Bottom of the lowest band, from local energies, in a rectangular lattice with plane group p2mm

A particle in the infinite continuum has H = −∇² + V, where

V = −1.5 C₁ + 1.5 C₂
C₁ = cos x
C₂ = cos x cos y

The coordinates are the phases bᵢ·r of the cell's reciprocal basis, so ∇² = ∂x² + 2∂y², with energies in units of ħ²b₁²/2m. Reciprocal vectors G = (h, j) have integer entries, and |G|² = h² + 2j². Bound the least energy E₀, which is measured from V's mean.

Bounds are rounded outwards (lower ones down, upper ones up). Percentages come from the printed numbers.

Term by term, V ≥ v = −(1.5×1 + 1.5×1) = −3. To improve on E₀ ≥ −3, write H = (∇ + ∇S)†·(∇ + ∇S) + ε, with S real and periodic. Here ε = V + ∇²S − |∇S|² is the local energy of exp(−S). The first term is nonnegative and annihilates exp(−S), so min ε ≤ E₀ ≤ max ε (Barta).

Build S from C₁ and C₂. Each symmetrized wave C below has −∇²C = tC, so its coefficient in ∇Cᵢ·∇Cⱼ is that in CᵢCⱼ times (tᵢ + tⱼ − t)/2.

wave | t | size at most
C₁ | 1 | 1
C₂ | 3 | 1
C₃ = cos y | 2 | 1
C₄ = cos 2x | 4 | 1
C₅ = cos 2x cos y | 6 | 1
C₆ = cos 2y | 8 | 1
C₇ = cos 2x cos 2y | 12 | 1

C₁² = 1/2 + (1/2) C₄, so |∇C₁|² = 1/2 − (1/2) C₄
C₁C₂ = (1/2) C₃ + (1/2) C₅, so ∇C₁·∇C₂ = (1/2) C₃ − (1/2) C₅
C₂² = 1/4 + (1/4) C₄ + (1/4) C₆ + (1/4) C₇, so |∇C₂|² = 3/4 + (1/4) C₄ − (1/4) C₆ − (3/4) C₇

For S = s₁C₁ + s₂C₂, ε has mean −0.5 s₁² − 0.75 s₂², and its terms include C₁ times −1.5 − s₁ and C₂ times 1.5 − 3 s₂.

The coefficients −1.5 and 0.5 would make ∇²S cancel V. Tuned for a term-by-term estimate, S = −0.3 C₁ + 0.5 C₂ gives
ε = −0.2325 − 1.2 C₁ + 0.15 C₃ − 0.0175 C₄ − 0.15 C₅ + 0.0625 C₆ + 0.1875 C₇.
The waves add up to at most 1.7675 in size, so E₀ ≥ −2.000.

Tuned for the true minimum, S = −0.57 C₁ + 0.42 C₂ gives
ε = −0.29475 − 0.93 C₁ + 0.24 C₂ + 0.2394 C₃ + 0.11835 C₄ − 0.2394 C₅ + 0.0441 C₆ + 0.1323 C₇.
At (0, π/2), ε ≈ −1.283, and subdivision proves −1.330 ≤ ε ≤ 1.18 everywhere.

Since min ε is concave in S, it can be maximized numerically, and then proved by subdivision. The listed waves join S in order of their terms' sizes in the last ε above. The shortfall is measured from the upper end of −0.99368 ≤ E₀ ≤ −0.99367, which Ritz's method and a Schur complement give in 508 fully symmetric functions (the ground state is positive, so it has that symmetry).

waves in S | rounded coefficients of C₁, C₂ | E₀ ≥ | relative shortfall | time
C₁ and C₂ | −0.57, 0.42 | −1.327 | 34% | 29 ms
+ C₃, C₅ | −0.89, 0.42 | −1.152 | 16% | 33 ms
+ C₄, C₆, C₇ | −1.0, 0.30 | −1.054 | 6.1% | 57 ms
+ 7 more from the previous row's ε | −1.1, 0.33 | −1.011 | 1.7% | 0.2 s
+ 14 more from the previous row's ε | −1.2, 0.36 | −0.9961 | 0.24% | 0.8 s

Add one wave to C₁ and C₂ and optimize again. C₃ with a rounded coefficient of 0.29 gives E₀ ≥ −1.210 (removing 35% of the shortfall), C₄ with 0.050 gives −1.302 (7.5%), C₅ with −0.066 gives −1.210 (35%), C₆ with −0.016 gives −1.318 (2.7%) and C₇ with 0.020 gives −1.214 (34%).

Second-order perturbation theory gives −1.5²×(1/2)/1 − 1.5²×(1/4)/3 ≈ −1.313, which is provably too low, by about 32% of |E₀|.